A ground-state mean from energy bounds: the transverse-field Ising model on an open chain of four sites

Each site has a spin ½ with Pauli matrices X, Y, Z, and a string is a product of these. Enclose ⟨O⟩ in any ground state, for
  (a) H = −2Z₁Z₂ − Z₂Z₃ − 2Z₃Z₄ − 2X₁ − X₂ − X₃ − 2X₄
    O = Z₁Z₂ + Z₂Z₃ + Z₃Z₄
  (b) H = Z₁Z₂ + Z₂Z₃ + Z₃Z₄ − 3X₁ − 3X₂ − 3X₃ − 3X₄
    O = X₁ + X₂ + X₃ + X₄
  (c) H = −2Z₁Z₂ − 4Z₂Z₃ − 2Z₃Z₄ − 5X₁ − 5X₂ − 5X₃ − 5X₄
    O = X₁ + X₂ + X₃ + X₄

Bounds are rounded outwards (lower ones down, upper ones up). Percentages come from the rounded numbers as printed.

(a) For an upper bound, start from the state with X₁ = X₂ = X₃ = X₄ = 1. With c = cos θ and s = sin θ, U = exp(iθG/2) has U†PU = cP + i·sPG if P anticommutes with G. Apply U in turn for
  G = Y₃Z₄, c₁ = 4/5, s₁ = 3/5
  G = Z₁Y₂, c₂ = 4/5, s₂ = 3/5
  G = Z₂Y₃, c₃ = 24/25, s₃ = 7/25
Only products of the fixed strings have nonzero means in the starting state, so ⟨Z₁Z₂⟩ = s₂ = 3/5, ⟨Z₂Z₃⟩ = c₁s₃ = 28/125, ⟨Z₃Z₄⟩ = s₁c₃ = 72/125, ⟨X₁⟩ = c₂ = 4/5, ⟨X₂⟩ = c₂c₃ = 96/125, ⟨X₃⟩ = c₁c₃ = 96/125, ⟨X₄⟩ = c₁ = 4/5. This gives ⟨H⟩ = −2·(3/5) − 28/125 − 2·(72/125) − 2·(4/5) − 96/125 − 96/125 − 2·(4/5) = −7.312.

If K = H + λO has ⟨K⟩ ≥ L in every state, then in a ground state λ⟨O⟩ is at least L minus the trial energy.

For λ = 1, K = −Z₁Z₂ − Z₃Z₄ − 2X₁ − X₂ − X₃ − 2X₄. On any set of mutually anticommuting strings P, Σ⟨P⟩² ≤ 1, because the operator Σ⟨P⟩P has the mean Σ⟨P⟩² and squares to that same number. These inequalities can be added with weights. The weighted sets
  2 × {Z₁Z₂, X₁}
  1 × {Z₁Z₂, X₂}
  1 × {Z₃Z₄, X₃}
  2 × {Z₃Z₄, X₄}
add up to 3⟨Z₁Z₂⟩² + 3⟨Z₃Z₄⟩² + 2⟨X₁⟩² + ⟨X₂⟩² + ⟨X₃⟩² + 2⟨X₄⟩² ≤ 6. By Cauchy–Schwarz, with each squared coupling divided by its coefficient in that sum,
  ⟨K⟩² ≤ 6·(1/3 + 1/3 + 4/2 + 1 + 1 + 4/2) = 40,
so ⟨O⟩ ≥ (−√40 + 7.312) ≥ 0.987.

For λ = −3/2, K = −(7/2)Z₁Z₂ − (5/2)Z₂Z₃ − (7/2)Z₃Z₄ − 2X₁ − X₂ − X₃ − 2X₄. The weighted sets
  8 × {Z₁Z₂, X₁}
  1 × {Z₁Z₂, X₂}
  3 × {Z₂Z₃, X₂}
  3 × {Z₂Z₃, X₃}
  1 × {Z₃Z₄, X₃}
  8 × {Z₃Z₄, X₄}
add up to 9⟨Z₁Z₂⟩² + 6⟨Z₂Z₃⟩² + 9⟨Z₃Z₄⟩² + 8⟨X₁⟩² + 4⟨X₂⟩² + 4⟨X₃⟩² + 8⟨X₄⟩² ≤ 24. By Cauchy–Schwarz,
  ⟨K⟩² ≤ 24·((49/4)/9 + (25/4)/6 + (49/4)/9 + 4/8 + 1/4 + 1/4 + 4/8) = 379/3,
so ⟨O⟩ ≤ (√(379/3) − 7.312)/(3/2) ≤ 2.619.

Hence 0.987 ≤ ⟨O⟩ ≤ 2.619, which is 27% of [−3, 3]. Numerically (uncertified) ⟨O⟩ ≈ 1.724.

(b) For an upper bound, take these blocks side by side (unnormalized, with Z = 1 on ↑):
  5|↑↑⟩ + 6|↑↓⟩ + 6|↓↑⟩ + 5|↓↓⟩ on sites 1 and 2, with ⟨X₁⟩ = ⟨X₂⟩ = 60/61, ⟨Z₂⟩ = 0, ⟨Z₁Z₂⟩ = −11/61
  5|↑↑⟩ + 6|↑↓⟩ + 6|↓↑⟩ + 5|↓↓⟩ on sites 3 and 4, with ⟨X₃⟩ = ⟨X₄⟩ = 60/61, ⟨Z₃⟩ = 0, ⟨Z₃Z₄⟩ = −11/61
A term's mean is the product of its parts' means in the blocks. This gives ⟨H⟩ = −11/61 − 11/61 − 3·(60/61) − 3·(60/61) − 3·(60/61) − 3·(60/61) = −742/61 ≤ −12.1639.

For λ = 3/2, K = Z₁Z₂ + Z₂Z₃ + Z₃Z₄ − (3/2)X₁ − (3/2)X₂ − (3/2)X₃ − (3/2)X₄. The weighted sets
  3 × {Z₁Z₂, X₁}
  1 × {Z₁Z₂, X₂}
  2 × {Z₂Z₃, X₂}
  2 × {Z₂Z₃, X₃}
  1 × {Z₃Z₄, X₃}
  3 × {Z₃Z₄, X₄}
add up to 4⟨Z₁Z₂⟩² + 4⟨Z₂Z₃⟩² + 4⟨Z₃Z₄⟩² + 3⟨X₁⟩² + 3⟨X₂⟩² + 3⟨X₃⟩² + 3⟨X₄⟩² ≤ 12. By Cauchy–Schwarz,
  ⟨K⟩² ≤ 12·(1/4 + 1/4 + 1/4 + (9/4)/3 + (9/4)/3 + (9/4)/3 + (9/4)/3) = 45,
so ⟨O⟩ ≥ (−√45 + 12.1639)/(3/2) ≥ 3.637.

From above we keep the trivial ⟨O⟩ ≤ 4.

Hence 3.637 ≤ ⟨O⟩ ≤ 4.000, which is 4.5% of [−4, 4]. Numerically ⟨O⟩ ≈ 3.916.

(c) For an upper bound, start from the state with X₁ = X₂ = X₃ = X₄ = 1. Apply U in turn for
  G = Y₂Z₃, c₁ = 12/13, s₁ = 5/13
  G = Z₃Y₄, c₂ = 40/41, s₂ = 9/41
  G = Y₁Z₂, c₃ = 40/41, s₃ = 9/41
Then ⟨Z₁Z₂⟩ = s₃ = 9/41, ⟨Z₂Z₃⟩ = s₁ = 5/13, ⟨Z₃Z₄⟩ = s₂ = 9/41, ⟨X₁⟩ = c₃ = 40/41, ⟨X₂⟩ = c₁c₃ = 480/533, ⟨X₃⟩ = c₁c₂ = 480/533, ⟨X₄⟩ = c₂ = 40/41. This gives ⟨H⟩ = −2·(9/41) − 4·(5/13) − 2·(9/41) − 5·(40/41) − 5·(480/533) − 5·(480/533) − 5·(40/41) ≤ −21.1782.

For λ = 2, K = −2Z₁Z₂ − 4Z₂Z₃ − 2Z₃Z₄ − 3X₁ − 3X₂ − 3X₃ − 3X₄. The weighted sets
  1 × {Z₁Z₂, X₁}
  1 × {Z₂Z₃, X₂}
  1 × {Z₂Z₃, X₃}
  1 × {Z₃Z₄, X₄}
add up to ⟨Z₁Z₂⟩² + 2⟨Z₂Z₃⟩² + ⟨Z₃Z₄⟩² + ⟨X₁⟩² + ⟨X₂⟩² + ⟨X₃⟩² + ⟨X₄⟩² ≤ 4. By Cauchy–Schwarz,
  ⟨K⟩² ≤ 4·(4 + 16/2 + 4 + 9 + 9 + 9 + 9) = 208,
so ⟨O⟩ ≥ (−√208 + 21.1782)/2 ≥ 3.377.

For λ = −4, K = −2Z₁Z₂ − 4Z₂Z₃ − 2Z₃Z₄ − 9X₁ − 9X₂ − 9X₃ − 9X₄. The weighted sets
  1 × {Z₁Z₂, X₁}
  1 × {Z₂Z₃, X₂}
  1 × {Z₂Z₃, X₃}
  1 × {Z₃Z₄, X₄}
add up to ⟨Z₁Z₂⟩² + 2⟨Z₂Z₃⟩² + ⟨Z₃Z₄⟩² + ⟨X₁⟩² + ⟨X₂⟩² + ⟨X₃⟩² + ⟨X₄⟩² ≤ 4. By Cauchy–Schwarz,
  ⟨K⟩² ≤ 4·(4 + 16/2 + 4 + 81 + 81 + 81 + 81) = 1360,
so ⟨O⟩ ≤ (√1360 − 21.1782)/4 ≤ 3.925.

Hence 3.377 ≤ ⟨O⟩ ≤ 3.925, which is 6.9% of [−4, 4]. Numerically ⟨O⟩ ≈ 3.763.